An electron in a nanocrystal of tetrahedral symmetry with 14 facets

In nm, the crystal is cut out by x ≤ 4, x + y − z ≤ 8 and x + y + z ≤ 10, with their images under permutations of x, y and z and changes of two signs. Bound the lowest eigenvalue λ of the continuum −∇² with hard walls, and the confinement energy 38.1λ/m meV for an effective mass of m = 0.067 electron masses.

Bounds are rounded outwards (lower ones down, upper ones up). Gaps, percentages and energies in meV come from the printed bounds.

facet | copies | corners | area | distance from (0, 0, 0) | copies×area/distance
x = 4 | 6 | (4, −4, −2), (4, −2, −4), (4, 0, −4), (4, 4, 0), (4, 4, 2), (4, 2, 4), (4, 0, 4), (4, −4, 0) | 44 | 4 | 66
x + y − z = 8 | 4 | (4, 0, −4), (0, 4, −4), (4, 4, 0) | 8√3 | 8√3/3 | 12
x + y + z = 10 | 4 | (4, 4, 2), (2, 4, 4), (4, 2, 4) | 2√3 | 10√3/3 | 12/5

The volume is 352 + 256/3 + 80/3 = 464, and a ball of that volume has a lower level (Faber–Krahn), so λ ≥ 0.4279. A trial state that is constant on scaled copies of the surface gives λ ≤ π²Σ(area/distance)/(3×volume) ≈ π²×80.400/(3×464.00), at most 0.5701.

The section at height z or −z has the area S = 64 − z² for 0 ≤ z ≤ 2 and 60 + 4z − 2z² for 2 ≤ z ≤ 4. By Faber–Krahn in the plane it costs at least V = (2.4048255…)²π/S, so the lowest level of −f″ + Vf is a lower bound. With each slab's least V, integrate −f″ + Vf = 0.446f downwards from f(4) = 0:

down to z | largest S | V ≥ | −f′/f
3.75 | 46.88 | 0.387 | 4.00
3.5 | 49.50 | 0.367 | 1.99
3.25 | 51.88 | 0.350 | 1.31
3 | 54.00 | 0.336 | 0.966
2.75 | 55.88 | 0.325 | 0.753
2.5 | 57.50 | 0.315 | 0.606
2.25 | 58.88 | 0.308 | 0.496
2 | 60.00 | 0.302 | 0.409
1.75 | 60.94 | 0.298 | 0.337
1.5 | 61.75 | 0.294 | 0.276
1.25 | 62.44 | 0.290 | 0.221
1 | 63.00 | 0.288 | 0.172
0.75 | 63.44 | 0.286 | 0.127
0.5 | 63.75 | 0.284 | 0.083
0.25 | 63.94 | 0.284 | 0.042
0 | 64.00 | 0.283 | 0.00092

With no node and f still growing at the middle, λ ≥ 0.446. Among states even under x ↔ y and x ↔ −y, Liu's Crouzeix–Raviart bound (10094 faces) puts the first two levels above 0.436 and 0.813. Given the second, Lehmann–Goerisch turns each Ritz upper bound into a lower one, here with polynomials on 64 tetrahedra:

degree | functions | lower | upper | gap/upper | time
2 | 84 | 0.456 | 0.485 | 6.0% | 20 ms
3 | 283 | 0.47167 | 0.47259 | 0.19% | 40 ms
4 | 672 | 0.47213 | 0.47227 | 0.030% | 0.1 s
6 | 2276 | 0.472209 | 0.472223 | 0.0030% | 0.6 s

With 0.472209 ≤ λ ≤ 0.472223, the energy is 268.524 to 268.533 meV, of which Faber–Krahn proves 91% and the slices 94%. The lowest level that is odd under x ↔ y lies in [0.9479, 0.9491], by the same method, so it is 270.49 to 271.19 meV higher.